Raising a lower bound a few operators at a time: 4 electrons in 3 orbitals of ammonia oxide with its N–H5 bond stretched to 2.50 Å

Ammonia oxide (H₃NO, SMILES [NH3+][O-]), with its N–H5 bond stretched from 1.04 to 2.50 Å. Bond lengths in Å: N–O 1.35. We keep 4 electrons in 3 atom-centred combinations of RHF/6-31G* orbitals, and freeze the other 14. They are 1 = sp(N→H5), 2 = s(H5), 3 = p(O).

Let a_p and b_p remove an up and a down electron from orbital p, and E_pq = a_p†a_q + b_p†b_q. Then H = Σ h_pq E_pq + ½ Σ (pq|rs) (E_pq E_rs − δ_qr E_ps) is defined by these rounded integrals, with h_pq = h_qp and (pq|rs) = (qp|rs) = (rs|pq). Any others are set to zero. That can drop small repulsion integrals, apart from their mean field, which we add to h. With that and the rounding, this H is only a model of the active space. Energies are in millihartree.
h11 = −1810, h22 = −1176, h33 = −1576, h12 = −80, h13 = −96, h23 = 9
(11|11) = 779, (11|22) = 276, (11|33) = 330, (22|22) = 565, (22|33) = 184, (33|33) = 783
(12|12) = 7, (13|13) = 3
(11|12) = −9, (11|13) = −8, (11|23) = 5, (22|12) = −5, (22|13) = −3, (22|23) = 10, (33|12) = −11, (33|13) = −3, (33|23) = 2

E₀ is the lowest energy of this finite-basis H for N↑ = 2 up and N↓ = 2 down electrons. Write u_p = a_p†a_p and d_p = b_p†b_p for the occupations. ⟨H⟩ is linear in the moments, the expectation values of normal-ordered products, which make up the reduced density matrices (RDMs). As H is real, we can take the state to be real, so that a product and its adjoint have the same moment. We also average every state over exchanging up and down, so that ⟨d1⟩ = ⟨u1⟩ and so on. Minimizing ⟨H⟩ over all values of the moments that meet a chosen set of necessary conditions is a semidefinite program, and gives a lower bound (the variational 2-RDM method, or bootstrap).

The N-representability conditions that we impose are:
- Sum rules: ⟨(N↑ − 2)X⟩ = ⟨(N↓ − 2)X⟩ = 0, where X is 1, a_p†a_q or b_p†b_q.
- Products of occupations have the moments of some probability distribution over determinants. Any other moment has the box bounds ±0.5.
- The square O†O has ⟨O†O⟩ ≥ 0 for every real combination O of the operators in a chosen basis, so that their moment matrix ⟨A†B⟩ is positive semidefinite. It has a block for each way of changing N↑ and N↓, up to exchanging them: a†a (with b†b and 1), a†b, aa, ba, a†a†, a†b†, a and a†. Complete blocks give the P (pair), Q (hole pair) and G (particle–hole) conditions. With only two holes, Q alone would already be exact.

This H is small enough to diagonalize, so we do that first. To make a trial state, we take the main kets of the exact lowest state, and optimize and round their amplitudes. This trial state, which we don't normalize, gives an upper bound. In its kets, pq creates the singlet pair a_p†b_q† + a_q†b_p†, and pp creates a_p†b_p†.
ψ = 50|11 23⟩ − 33|12 33⟩ − 21|11 33⟩ − 21|13 22⟩ − 12|22 33⟩ − 9|11 22⟩
Its energy is U ≈ −4337.801, and its correlation energy, counted from the determinant of its most occupied natural orbitals, is 87. The orbitals hold 1.62, 1.08 and 1.31 electrons, each rounded separately. By the gap we mean U minus the lower bound, and by a gain or loss a rise or fall of the lower bound. We also solve with complete blocks beforehand, and use that bound and E₀ to judge our progress and decide when to stop.

We start with an empty basis. The bound is then −4727.

At each step we look for single operators or small groups that would rule out the current minimizer, and shortlist them, mainly by cheap estimates that use ψ. We try each candidate by solving again, and keep the one that raises the bound most per operator. Those that we show or work through are picked afterwards: the winner, and a sample that favours large gains and violations. Choices are made before rounding, and ties or very near ties are broken arbitrarily. Gains, losses and computed bounds follow from the rounded gaps, so a very small gain or loss shows as zero. Moments, matrix entries, weights and other diagnostics are each rounded from unrounded values, so they can disagree in the last digits, or show as zero when small. Numbers are computed in floating point unless they are called proved. Proved bounds are rounded outwards, and the windows between them come from the printed numbers, as do percentages. By the minimizer we mean the optimal moments, taken near their analytic centre if they aren't unique.

The dual solution is a certificate: it writes ⟨H⟩ as the bound plus nonnegative terms, such as weighted squares. A term's slack is its value in ψ, so the slacks add up to the gap and show where the bound, or ψ, falls short. In a tight certificate, an operator's square can therefore have a large weight only if the operator nearly annihilates ψ. A certificate's split into squares isn't unique, so squares that we quote in different places can come from different splits. In tables, O combines the new operators, and perhaps some already in the basis, so that its square has a negative average at the minimizer.

Step 1. The gap is 389. We try 22 candidates, and show 7.
Terms with most slack, taking at most one from each block: 210(0.5 − ⟨a1†a3⟩) has 55; 210(0.5 − ⟨u2a1†a3⟩) has 55; 202(0.5 − ⟨a1†a2⟩) has 51.
The off-diagonal moments that lower the minimizer's energy most, relative to ψ, are ⟨a1†a3⟩ = 0.5 (0.24 in ψ; coefficient −384 in ⟨H⟩, counting every term with this moment), ⟨a1†a2⟩ = 0.5 (0.25 in ψ; coefficient −320 in ⟨H⟩) and ⟨d3a1†a2⟩ = 0.5 (0.12 in ψ; coefficient −44 in ⟨H⟩).
add | O | ⟨O†O⟩ | in ψ | gain
a1†a2, a3†a2 | a1†a2 + 0.6 a3†a2 | −0.42 | 0.029 | 156
a1†a3, u2 | a1†a3 − 0.6 u2 | −0.42 | 0.10 | 138
b1†b2, b3†b2 | b1†b2 + 0.6 b3†b2 | −0.42 | 0.029 | 156
a2a1, a3a1, a3a2 | a3a2 + 0.4 a2a1 − 0.4 a3a1 | −0.48 | 0.014 | 250
a3a1, a3a2 | a3a2 − 0.6 a3a1 | −0.42 | 0.064 | 135
a1†b2†, a2†b1†, a2†b2† | a1†b2† + a2†b1† + a2†b2† | −3.0 | 0.23 | 15
a1†, a3† | a1† + 0.6 a3† | −0.42 | 0.029 | 156
We keep a2a1, a3a1 and a3a2. To see why a3a2 and a3a1 go together, note that a3a2|13 22⟩ = −a3a1|11 23⟩. These kets have amplitudes −21 and 50 in ψ, so they cancel in a3a2 − 0.42 a3a1. Its square averages to 0.067 in ψ, against 0.19 for a3a2 alone. The new certificate has a3a1 in the square of a3a2 − 0.8 a3a1 − 0.18 a2a1, with weight 253.

Step 2. The gap is 139.1. We try 22 candidates, and show 13.
Terms with most slack: the square of a3a1 + 0.84 a2a1 − 0.56 a3a2 with weight 126 has 37; 348⟨u1u3d1d3⟩ has 18.
(a) The minimizer has ⟨d2a2†a3⟩ = −0.5 (−0.13 in ψ; coefficient 40 in ⟨H⟩), ⟨u2⟩ = 0.5, ⟨u2d2⟩ = 0 and ⟨u2d3⟩ = 0.5. For O = a3†b2 − 0.6 a2†b2,
⟨O†O⟩ = [⟨u2⟩ − ⟨u2d3⟩] + 0.36[⟨u2⟩ − ⟨u2d2⟩] + 1.2⟨d2a2†a3⟩ = 0.00 + 0.18 − 0.60 = −0.42, against 0.051 in ψ.
Adding a2†b2 and a3†b2 would constrain ⟨d2a2†a3⟩, whose box-bound term has slack 12. They gain 15.3.
(b) The minimizer has ⟨d2a1†a2⟩ = −0.34 (0.17 in ψ; coefficient −20 in ⟨H⟩), ⟨a1†b2†b1a2⟩ = −0.5 (0.12 in ψ; coefficient 14 in ⟨H⟩), ⟨u1⟩ = 0.78, ⟨u1d2⟩ = 0.5 and ⟨a1†a2⟩ = 0.33. For O = a2†b2† + 0.8 a1†b2† + 0.8 a2†b1†,
⟨O†O⟩ = [1 − 2⟨u2⟩ + ⟨u2d2⟩] + 1.28[1 − ⟨u1⟩ − ⟨u2⟩ + ⟨u1d2⟩] + 3.2[⟨d2a1†a2⟩ − ⟨a1†a2⟩] + 1.28⟨a1†b2†b1a2⟩ = 0.00 + 0.28 − 2.14 − 0.64 = −2.50, against 0.12 in ψ.
Adding a1†b2†, a2†b1† and a2†b2† would constrain ⟨a1†b2†b1a2⟩, whose box-bound term has slack 9. They gain 14.5.
(c) For O = a2†b2† + 0.8 a2†b1†,
⟨O†O⟩ = [1 − 2⟨u2⟩ + ⟨u2d2⟩] + 0.64[1 − ⟨u1⟩ − ⟨u2⟩ + ⟨u1d2⟩] + 1.6[⟨d2a1†a2⟩ − ⟨a1†a2⟩] = 0.00 + 0.14 − 1.07 = −0.93, against 0.003 in ψ.
Adding a2†b1† and a2†b2† gains 10.7.
Gains from other candidates: a1†a2, u3 and b1†b2 → 11.8; a1†b1, a2†b1 and a2†b2 → 10.9; a1†b2 and a2†b1 → 7.0; a1†b3 and a2†b3 → 6.6; b1a1 and b2a2 → 6.7; b2a2 and b3a2 → 14.6; b2a2 and b2a3 → 14.6; a1†b1† and a2†b2† → 7.0; a1†b1† and a3†b3† → 3.0; a1†b2† and a2†b2† → 10.7.
We keep a2†b2 and a3†b2. The new certificate has a2†b2 in the square of a3†b2 − 0.09 a2†b2, with weight 178, and its cross terms with a2†b2 supply 32 of the coefficient 40 of ⟨d2a2†a3⟩ in ⟨H⟩.

Step 3. The gap is 123.8. We try 22 candidates, and show 11.
(a) The minimizer has ⟨a1†b2†b1a2⟩ = −0.5 (0.12 in ψ; coefficient 14 in ⟨H⟩), ⟨d3a1†a2⟩ = 0.5 (0.12 in ψ; coefficient −44 in ⟨H⟩), ⟨u2⟩ = 0.50, ⟨u3⟩ = 0.72, ⟨u1u2⟩ = 0.28 and ⟨u3a1†a2⟩ = 0.33. For O = b1†b2 + 0.9 a1†a2 − 0.6 u3,
⟨O†O⟩ = 1.81[⟨u2⟩ − ⟨u1u2⟩] + 0.36⟨u3⟩ + 1.8⟨a1†b2†b1a2⟩ − 1.2⟨d3a1†a2⟩ − 1.08⟨u3a1†a2⟩ = 0.40 + 0.26 − 0.90 − 0.60 − 0.36 = −1.20, against 0.39 in ψ.
Adding a1†a2, u3 and b1†b2 gains 11.7.
(b) The minimizer has ⟨d2a1†a2⟩ = −0.34 (0.17 in ψ; coefficient −20 in ⟨H⟩), ⟨u1⟩ = 0.78, ⟨u1d2⟩ = 0.5, ⟨u2d2⟩ = 0.01 and ⟨a1†a2⟩ = 0.33. For O = a2†b2† + 0.9 a1†b2†,
⟨O†O⟩ = [1 − 2⟨u2⟩ + ⟨u2d2⟩] + 0.81[1 − ⟨u1⟩ − ⟨u2⟩ + ⟨u1d2⟩] + 1.8[⟨d2a1†a2⟩ − ⟨a1†a2⟩] = 0.01 + 0.18 − 1.21 = −1.02, against 0.01 in ψ.
Adding a1†b2† and a2†b2† gains 10.7.
(c) The minimizer has ⟨a2†a3⟩ = −0.37 (−0.25 in ψ; coefficient 36 in ⟨H⟩), ⟨d2a2†a3⟩ = −0.04 (−0.13 in ψ; coefficient 40 in ⟨H⟩) and ⟨u2d3⟩ = 0.5. For O = a2†b2† − 0.7 a2†b3†,
⟨O†O⟩ = [1 − 2⟨u2⟩ + ⟨u2d2⟩] + 0.49[1 − ⟨u2⟩ − ⟨u3⟩ + ⟨u2d3⟩] − 1.4[⟨d2a2†a3⟩ − ⟨a2†a3⟩] = 0.01 + 0.14 − 0.46 = −0.31, against 0.022 in ψ.
Adding a2†b2† and a2†b3† gains 46.8.
Gains from other candidates: a2†a1, b2†b1 and d3 → 7.1; a1†b1 and a2†b1 → 10.9; a2†b3 → 0.0; a3†b1 → 3.0; a3†b3 → 1.6; a1†b1† and a1†b3† → 5.0; a1†b2†, a2†b1† and a2†b2† → 14.5; a2†b1† and a2†b2† → 10.7.
We keep a2†b2† and a2†b3†. Note that a2†b2†|11 33⟩ = −a2†b3†|11 23⟩. These kets have amplitudes −21 and 50 in ψ, so they cancel in a2†b2† − 0.42 a2†b3†. Its square averages to 0 in ψ, against 0.051 for a2†b2† alone. The new certificate has a2†b3† in the square of a2†b2† − 0.35 a2†b3†, with weight 372.

Step 4. The gap is 77.0. We try 22 candidates, and show 7.
Terms with most slack: the square of a3a2 + 0.47 a2a1 − 0.45 a3a1 with weight 450 has 10; 24(0.5 − ⟨d3a1†a2⟩) has 9.
(a) The minimizer has ⟨d1a2†a3⟩ = −0.5 (−0.17 in ψ; coefficient 20 in ⟨H⟩), ⟨d1a1†a2⟩ = 0.5 (0.20 in ψ; coefficient −36 in ⟨H⟩), ⟨d1a1†a3⟩ = 0.5 (0.21 in ψ; coefficient −32 in ⟨H⟩), ⟨u1d1⟩ = 0.47, ⟨u1d2⟩ = 0.49 and ⟨u1d3⟩ = 0.51. For O = b1a1 − b2a1 − b3a1,
⟨O†O⟩ = ⟨u1d1⟩ + ⟨u1d2⟩ + ⟨u1d3⟩ − 2⟨d1a1†a2⟩ − 2⟨d1a1†a3⟩ + 2⟨d1a2†a3⟩ = 0.47 + 0.49 + 0.51 − 1.00 − 1.00 − 1.00 = −1.53, against 0.45 in ψ.
Adding b1a1, b2a1 and b3a1 would constrain ⟨d1a1†a3⟩, ⟨d1a1†a2⟩ and ⟨d1a2†a3⟩, whose box-bound terms have slack 6 + 5 + 4 = 15. They gain 11.3.
(b) The minimizer has ⟨d3a1†a2⟩ = 0.5 (0.12 in ψ; coefficient −44 in ⟨H⟩), ⟨u1⟩ = 0.735, ⟨u2⟩ = 0.58, ⟨u3⟩ = 0.690, ⟨u1d3⟩ = 0.514, ⟨u2d3⟩ = 0.49 and ⟨a1†a2⟩ = 0.315. For O = a1†b3† − 0.7 a2†b3†,
⟨O†O⟩ = [1 − ⟨u1⟩ − ⟨u3⟩ + ⟨u1d3⟩] + 0.49[1 − ⟨u2⟩ − ⟨u3⟩ + ⟨u2d3⟩] − 1.4[⟨d3a1†a2⟩ − ⟨a1†a2⟩] = 0.089 + 0.108 − 0.259 = −0.062, against 0.36 in ψ.
Adding a1†b3† would constrain ⟨d3a1†a2⟩, whose box-bound term has slack 9. It gains 1.0.
Gains from other candidates: a1†a2, u3 and b1†b2 → 10.9; a1†a2, b1†b2 and d3 → 10.9; b1a1, b2a1 and b1a2 → 7.1; a1†b2† → 9.8; a2†b1† → 9.8.
We keep a1†b2†, which puts a pair into sp(N→H5) and s(H5). Note that a2†b2†|11 33⟩ = −a1†b2†|12 33⟩. These kets have amplitudes −21 and −33 in ψ, so they cancel in a2†b2† + 0.64 a1†b2†. Its square averages to less than 0.00001 in ψ, against 0.051 for a2†b2† alone. The new certificate has a1†b2† in the square of a2†b2† + 0.41 a1†b2†, with weight 20.

Step 5. The gap is 67.2. We try 23 candidates, and show 10.
(a) The minimizer has ⟨d3a1†a2⟩ = 0.5 (0.12 in ψ; coefficient −44 in ⟨H⟩), ⟨u1⟩ = 0.73, ⟨u2⟩ = 0.57, ⟨u1d3⟩ = 0.52, ⟨u2d2⟩ = 0.17, ⟨u2d3⟩ = 0.48, ⟨a1†a2⟩ = 0.32, ⟨d2a2†a3⟩ = −0.19 and ⟨a1†b2†b3a2⟩ = −0.20. For O = a3†b2 + 0.8 a3†b1 − 0.6 a2†b2,
⟨O†O⟩ = [⟨u2⟩ − ⟨u2d3⟩] + 0.64[⟨u1⟩ − ⟨u1d3⟩] + 0.36[⟨u2⟩ − ⟨u2d2⟩] + 1.6[⟨a1†a2⟩ − ⟨d3a1†a2⟩] + 1.2⟨d2a2†a3⟩ + 0.96⟨a1†b2†b3a2⟩ = 0.09 + 0.13 + 0.14 − 0.29 − 0.23 − 0.19 = −0.35, against 0.25 in ψ.
Adding a3†b1 would constrain ⟨d3a1†a2⟩, whose box-bound term has slack 3. It gains 2.1.
(b) The minimizer has ⟨a1†b1†b2a2⟩ = −0.5 (0.03 in ψ; coefficient 14 in ⟨H⟩). For A = a1†b1† and B = a2†b2†,
⟨A†A⟩ = 1 − 2⟨u1⟩ + ⟨u1d1⟩ = 0
⟨A†B⟩ = ⟨a1†b1†b2a2⟩ = −0.5, ⟨B†B⟩ = 1 − 2⟨u2⟩ + ⟨u2d2⟩ = 0.03
So O = A + B has ⟨O†O⟩ = −1.0, against 0.12 in ψ.
Adding a1†b1† would constrain ⟨a1†b1†b2a2⟩, whose box-bound term has slack 7. It gains 10.3.
Gains from other candidates: a1†a2, b1†b2 and d3 → 8.3; a1†b1 and a3†b1 → 11.2; a1†b3 → 0.0; a3†b3 → 3.0; b1a1, b3a1 and b1a3 → 6.0; a1†b1† and a2†b1† → 16.3; a1†b3† → 1.5; a2†b1† → 5.4.
We keep a1†b1†, which puts a pair into sp(N→H5).

Step 6. The gap is 56.9. We try 23 candidates, and show 7.
Slack in each block or other part of the certificate, leaving out any that rounds to zero: box bounds 25, determinants 4, a†b 9, aa 11, a†b† 8.
Terms with most slack: the square of a3a2 + 0.47 a2a1 − 0.47 a3a1 with weight 451 has 11; 14(0.5 + ⟨a1†b2†b1a2⟩) has 9; the square of a3†b2 − 0.46 a2†b2 with weight 323 has 9.
Off the diagonal, the energy is lowered most by ⟨a1†a2⟩ = 0.32 (0.25 in ψ; coefficient −320 in ⟨H⟩), ⟨d1a1†a3⟩ = 0.5 (0.21 in ψ; coefficient −32 in ⟨H⟩), ⟨a1†b2†b1a2⟩ = −0.5 (0.12 in ψ; coefficient 14 in ⟨H⟩) and ⟨a1†a3⟩ = 0.262 (0.240 in ψ; coefficient −384 in ⟨H⟩).
add | O | ⟨O†O⟩ | in ψ | gain
a1†a2, b1†b2, b3†b2 | a1†a2 + b1†b2 + 0.7 b3†b2 | −1.0 | 0.20 | 6.9
a1†a3, d1, b1†b3 | a1†a3 + 0.9 b1†b3 − 0.6 d1 | −1.0 | 0.22 | 5.0
a3†b1 | a3†b2 − 0.8 a3†b1 | −0.17 | 0.057 | 21.4
a3†b3 | a3†b2 + 0.8 a3†b3 | −0.39 | 0.19 | 3.1
a1†b3† | a1†b3† + 0.8 a1†b2† + 0.8 a2†b3† | −0.68 | 0.006 | 18.0
a2†b1† | a1†b2† + a2†b1† | −0.63 | 0.50 | 6.0
a3†b3† | a1†b1† + a3†b3† | −1.0 | 0.05 | 8.0
We keep a3†b1, which moves an electron from sp(N→H5) to p(O) and flips its spin. Note that a3†b2|13 22⟩ = −a3†b1|11 23⟩. These kets have amplitudes −21 and 50 in ψ, so they cancel in a3†b2 − 0.42 a3†b1. Its square averages to 0.011 in ψ, against 0.060 for a3†b2 alone. The new certificate has a3†b1 in the square of a3†b2 − 0.4 a3†b1 − 0.26 a2†b2, with weight 353, and its cross terms with a3†b1 supply −285 of the coefficient −320 of ⟨a1†a2⟩ in ⟨H⟩.

Step 7. The gap is 35.5. We try 22 candidates, and show 9.
Slack by part: box bounds 24.8, determinants 2.5, a†b 3.7, aa 3.4, a†b† 1.1.
Terms with most slack: 14(0.5 + ⟨a1†b2†b1a2⟩) has 9; 20(0.5 − ⟨d1a1†a3⟩) has 6.
Off the diagonal, the energy is lowered most by ⟨a1†a3⟩ = 0.28 (0.24 in ψ; coefficient −384 in ⟨H⟩), ⟨d1a1†a3⟩ = 0.5 (0.21 in ψ; coefficient −32 in ⟨H⟩) and ⟨a1†b2†b1a2⟩ = −0.5 (0.12 in ψ; coefficient 14 in ⟨H⟩).
add | O | ⟨O†O⟩ | in ψ | gain
a1†a2, b1†b2 | a1†a2 + b1†b2 | −0.57 | 0.63 | 4.0
a1†a3, d1, b1†b3 | a1†a3 + 0.9 b1†b3 − 0.6 d1 | −1.1 | 0.22 | 5.6
a1†b1 | a1†b1 + 0.8 a3†b1 − 0.7 a2†b2 | −1.1 | 0.19 | 12.7
a1†b3 | a1†b3 − 0.9 a3†b1 | −0.57 | 0.40 | 2.0
a3†b3 | a3†b2 + 0.7 a3†b3 | −0.26 | 0.15 | 2.5
b1a1, b2a1, b3a1 | b3a1 + 0.9 b2a1 − 0.8 b1a1 | −0.74 | 0.36 | 5.8
b1a1, b3a1, b1a3 | b1a1 − b3a1 − b1a3 | −1.4 | 0.92 | 5.0
a1†b3† | a1†b1† − 0.8 a1†b3† | −0.28 | 0.10 | 8.7
a3†b3† | a1†b1† + a3†b3† | −1.0 | 0.05 | 7.7
We keep a1†b1, which flips the spin in sp(N→H5). The operator a1†b1 + 0.7 a3†b1 puts an electron into the bonding combination of sp(N→H5) and p(O), φ1 + 0.7φ3 (where φ_p is orbital p), which already holds 0.98 up electrons. So its square averages to only 0.025 in ψ, against 0.18 for a1†b1 alone. The new certificate has a1†b1 in the square of a1†b1 + 0.96 a3†b1 − 0.67 a2†b2, with weight 10, and its cross terms with a1†b1 supply −20 of the coefficient −32 of ⟨d1a1†a3⟩ in ⟨H⟩.

Step 8. The gap is 22.77. We try 22 candidates, and show 9.
Slack by part: box bounds 10.3, determinants 2.5, a†b 5.4, aa 3.4, a†b† 1.2.
Terms with most slack: the square of a3†b2 − 0.33 a2†b2 − 0.31 a3†b1 + 0.09 a1†b1 with weight 270 has 5; 12(0.5 + ⟨d1a2†a3⟩) has 3.9.
(a) The minimizer has ⟨d1a2†a3⟩ = −0.5 (−0.17 in ψ; coefficient 20 in ⟨H⟩). For A = a1†b2†, B = a1†b3† and C = a2†b3†,
⟨A†A⟩ = 1 − ⟨u1⟩ − ⟨u2⟩ + ⟨u1d2⟩ = 0.10
⟨A†B⟩ = −⟨a2†a3⟩ + ⟨d1a2†a3⟩ = −0.23, ⟨B†B⟩ = 1 − ⟨u1⟩ − ⟨u3⟩ + ⟨u1d3⟩ = 0.11
⟨A†C⟩ = ⟨a1†b2†b3a2⟩ = −0.16, ⟨B†C⟩ = −⟨a1†a2⟩ + ⟨d3a1†a2⟩ = −0.15, ⟨C†C⟩ = 1 − ⟨u2⟩ − ⟨u3⟩ + ⟨u2d3⟩ = 0.27
So O = A + B + 0.6C has ⟨O†O⟩ = −0.52, against 0.066 in ψ.
Adding a1†b3† would constrain ⟨d1a2†a3⟩, whose box-bound term has slack 3.9. It gains 6.73.
(b) The minimizer has ⟨a1†b3†b1a3⟩ = −0.5 (0.05 in ψ; coefficient 6 in ⟨H⟩), ⟨u3⟩ = 0.62 and ⟨u1u3⟩ = 0.41. For O = a1†a3 + b1†b3,
⟨O†O⟩ = 2[⟨u3⟩ − ⟨u1u3⟩] + 2⟨a1†b3†b1a3⟩ = 0.42 − 1.00 = −0.58, against 0.48 in ψ.
Adding a1†a3 and b1†b3 would constrain ⟨a1†b3†b1a3⟩, whose box-bound term has slack 3.3. They gain 1.72.
(c) The minimizer has ⟨d1a1†a3⟩ = 0.150 (0.21 in ψ; coefficient −32 in ⟨H⟩), ⟨a1†a3⟩ = 0.277 (0.24 in ψ; coefficient −384 in ⟨H⟩), ⟨u1d1⟩ = 0.58 (0.63 in ψ), ⟨u1⟩ = 0.788 and ⟨u1d3⟩ = 0.52. For O = a1†b1† + 0.7 a3†b1†,
⟨O†O⟩ = [1 − 2⟨u1⟩ + ⟨u1d1⟩] + 0.49[1 − ⟨u1⟩ − ⟨u3⟩ + ⟨u1d3⟩] + 1.4[⟨d1a1†a3⟩ − ⟨a1†a3⟩] = 0.004 + 0.055 − 0.178 = −0.119, against 0.001 in ψ.
Adding a3†b1† gains 4.14.
Gains from other candidates: a3†a1 and b3†b1 → 0.73; a2†b1 → 2.71; a3†b3 → 5.22; b1a1, b1a3 and b3a3 → 0.71; b1a1 and b3a3 → 0.71; a3†b3† → 7.70.
We keep a3†b3†, which puts a pair into p(O).

If a square averages to −v at the minimizer, forcing it up to zero should raise the bound by about kv²/2, where k is its stiffness. A new operator often gains more than that, since it allows other squares too. One extra solve gives the stiffness of every square: 1/k = gᵀ(∇²Φ)⁻¹g, where g is the gradient of that average with respect to the independent moments, and Φ = −μ Σ log det is the interior-point solver's barrier, summed over the blocks and scalar inequalities, at the central path's point with μ = gap/200. These estimates can be a poor guide, so we leave them out at steps where box bounds account for much of the gap, and out of a step's table, or its set of worked examples, if that has an estimate far above the gap.

Step 9. The gap is 15.07. We try 19 candidates, and show 7.
Slack by part: box bounds 3.3, a†b 5.3, aa 3.4, a†b† 3.1.
Terms with most slack: the square of a3†b2 − 0.33 a2†b2 − 0.31 a3†b1 + 0.09 a1†b1 with weight 269 has 4.6; the square of a3a2 + 0.59 a2a1 − 0.2 a3a1 with weight 353 has 3.4; 6.0(0.5 + ⟨a1†b3†b1a3⟩) has 3.3.
(a) The minimizer has ⟨d1a1†a3⟩ = 0.15 (0.21 in ψ; coefficient −32 in ⟨H⟩) and ⟨d1a2†a3⟩ = −0.11 (−0.17 in ψ; coefficient 20 in ⟨H⟩). For A = a3†b1†, B = a1†b1† and C = a2†b1†,
⟨A†A⟩ = 1 − ⟨u1⟩ − ⟨u3⟩ + ⟨u1d3⟩ = 0.10
⟨A†B⟩ = −⟨a1†a3⟩ + ⟨d1a1†a3⟩ = −0.13, ⟨B†B⟩ = 1 − 2⟨u1⟩ + ⟨u1d1⟩ = 0.01
⟨A†C⟩ = −⟨a2†a3⟩ + ⟨d1a2†a3⟩ = 0.16, ⟨B†C⟩ = −⟨a1†a2⟩ + ⟨d1a1†a2⟩ = −0.02, ⟨C†C⟩ = 1 − ⟨u1⟩ − ⟨u2⟩ + ⟨u1d2⟩ = 0.10
So O = A + 0.9B − 0.6C has ⟨O†O⟩ = −0.26, against 0.011 in ψ.
Adding a2†b1† and a3†b1† would give the enlarged matrix the lowest eigenvalue −0.18, whose eigenvector's square has stiffness 5.4, which suggests a gain of 0.09. They gain 11.72, and separately they gain 1.03 and 4.06.
(b) The minimizer has ⟨a1†b3†b1a3⟩ = −0.5 (0.05 in ψ; coefficient 6 in ⟨H⟩), ⟨u1d1⟩ = 0.58, ⟨u1d3⟩ = 0.518 and ⟨d1a1†a3⟩ = 0.149. For O = b3a1 + b1a3 − 0.5 b1a1,
⟨O†O⟩ = 2⟨u1d3⟩ + 0.25⟨u1d1⟩ + 2⟨a1†b3†b1a3⟩ − 2⟨d1a1†a3⟩ = 1.036 + 0.145 − 1.000 − 0.298 = −0.117, against 0.86 in ψ.
Adding b1a1, b3a1 and b1a3 would give eigenvalue −0.052 and stiffness 140, so we expect 0.19. They gain 0.22.
Gains from other candidates: a1†b3 → 2.55; a2†b3 → 0.87; a3†b3 → 1.36; a1†b3† and a3†b1† → 9.98; a3†b2† → 0.00.
We keep a2†b1† and a3†b1†. The operator a2†b1† + 0.7 a2†b3† puts an electron into the bonding combination of sp(N→H5) and p(O), φ1 + 0.7φ3, which already holds 0.98 down electrons. So its square averages to only 0.0005 in ψ, against 0.12 for a2†b1† alone. The new certificate has a2†b1† in the square of a2†b1† + 0.51 a2†b3† + 0.44 a1†b1† + 0.26 a2†b2† + …, with weight 353, and its cross terms with a2†b1† supply −362 of the coefficient −384 of ⟨a1†a3⟩ in ⟨H⟩.

Step 10. The gap is 3.35. We try 13 candidates, and show 9.
Terms with most slack: 6.0(0.5 + ⟨a1†b3†b1a3⟩) has 3.3.
add | O | ⟨O†O⟩ | in ψ | gain
u1, a1†a3, b1†b3 | a1†a3 + b1†b3 − 0.4 u1 | −0.85 | 0.25 | 2.61
a1†a3, a2†a3, b1†b3 | a1†a3 + b1†b3 + 0.4 a2†a3 | −0.83 | 0.27 | 2.76
a1†a3, b1†b3 | a1†a3 + b1†b3 | −0.61 | 0.48 | 1.84
a1†a3, b1†b3, b2†b3 | a1†a3 + b1†b3 + 0.4 b2†b3 | −0.83 | 0.27 | 2.76
a3†a1, b3†b1 | a3†a1 + b3†b1 | −0.31 | 0.79 | 0.94
a3†b3 | a1†b1 − 0.9 a3†b3 | −0.45 | 0.54 | 3.28
b1a1, b3a1, b1a3 | b3a1 + b1a3 − 0.6 b1a1 | −0.26 | 0.85 | 0.78
b3a1, b1a3, b3a3 | b3a1 + b1a3 − 0.9 b3a3 | −0.50 | 0.60 | 1.69
a1†b3† | a1†b3† + a3†b1† | −0.90 | 0.20 | 3.29
We keep a1†b3†, which puts a pair into sp(N→H5) and p(O). The operator a1†b3† + 0.6 a2†b3† puts an electron into the bonding combination of sp(N→H5) and s(H5), φ1 + 0.6φ2, which already holds 0.95 up electrons. So its square averages to only 0.0093 in ψ, against 0.051 for a1†b3† alone. The new certificate has a1†b3† in the square of a1†b3† + 0.38 a2†b3† + 0.29 a1†b1† + 0.27 a3†b3† + …, with weight 357, and its cross terms with a1†b3† supply −274 of the coefficient −320 of ⟨a1†a2⟩ in ⟨H⟩.

With 15 operators added, the bound is −4337.857 and the gap is 0.056. We stop here, because little is left to gain in this way.

Completing every block, which gives all of P, Q and G, would leave a gap of 0.056. Adding the T1 and T2 conditions as well, ⟨O†O + OO†⟩ ≥ 0 for every cubic O, would leave 0.056.

For a proof in whole numbers, we take the conditions that we chose, and leave out operators or split blocks wherever that loses little. We then search for whole numbers near their sum-of-squares certificate for 4⟨H⟩, by lattice reduction and simulated annealing. Each Gram matrix Z below is given by its lower triangle. It is positive semidefinite, since in Gaussian elimination every pivot is positive, and so Σ Z_AB ⟨A†B⟩ ≥ 0.

a1†b1†: 3667
a3†b3†: 12 3192
a1†b3†: 421 347 1968
a2†b2†: 28 0 −67 1766
a2†b1†: 428 −98 353 374 1505
a3†b1†: 419 533 12 67 −104 1294
a2†b3†: 0 −232 840 −168 880 0 1048
a1†b2†: 428 98 −104 514 28 −353 0 766
Pivots: 3667, 3192, 1882, 1763, 1316, 1137, 164, 0.65

Sum rules: (N↑ − 2)(−176 a1†a2 − 48 a1†a3 + 80 a2†a3 − 1856 b1†b2 − 1808 b1†b3 + 496 b2†b3)
Subtract the averages of all these from 4⟨H⟩. For example, these coefficients of 4⟨H⟩ split as follows:
⟨a1†a2⟩: −1280 = −5168 (a†b†) + 3888 (sum rules)
⟨a1†a3⟩: −1536 = −5200 (a†b†) + 3664 (sum rules)
⟨a2†a3⟩: 144 = 1216 (a†b†) − 1072 (sum rules)
⟨d1a1†a2⟩: −144 = 1712 (a†b†) − 1856 (sum rules)
⟨d1a1†a3⟩: −128 = 1680 (a†b†) − 1808 (sum rules)
⟨u3a1†a2⟩: −176 = −176 (sum rules)
The part of the remainder that has only occupations is −15206 − 1613⟨u1⟩ − 2557⟨u2⟩ − 1914⟨u3⟩ + 2152⟨u1u2⟩ + 2616⟨u1u3⟩ − 551⟨u1d1⟩ − 63⟨u1d2⟩ − 622⟨u1d3⟩ + 1472⟨u2u3⟩ + 494⟨u2d2⟩ + 424⟨u2d3⟩ − 60⟨u3d3⟩.
Its values on determinants, each averaged with its image under the exchange of up and down, are −17352 on u1u2d1d3, −17351.5 on u1u3d2d3, −17351 on u1u2d2d3, −17350 on u1u3d1d3, −17347 on u2u3d2d3 and −17344 on u1u2d1d2.
Every other moment cancels.
So E₀ ≥ −17352/4. The computed bound was −4337.857, so this shorter proof gives up 0.143.

With the trial state, we have proved −4338.000 ≤ E₀ ≤ −4337.800, a window of 0.200, or 0.23% of ψ's correlation energy. Our earlier diagonalization gave E₀ ≈ −4337.857, so the lower bound is off by 0.143 and the upper by 0.057.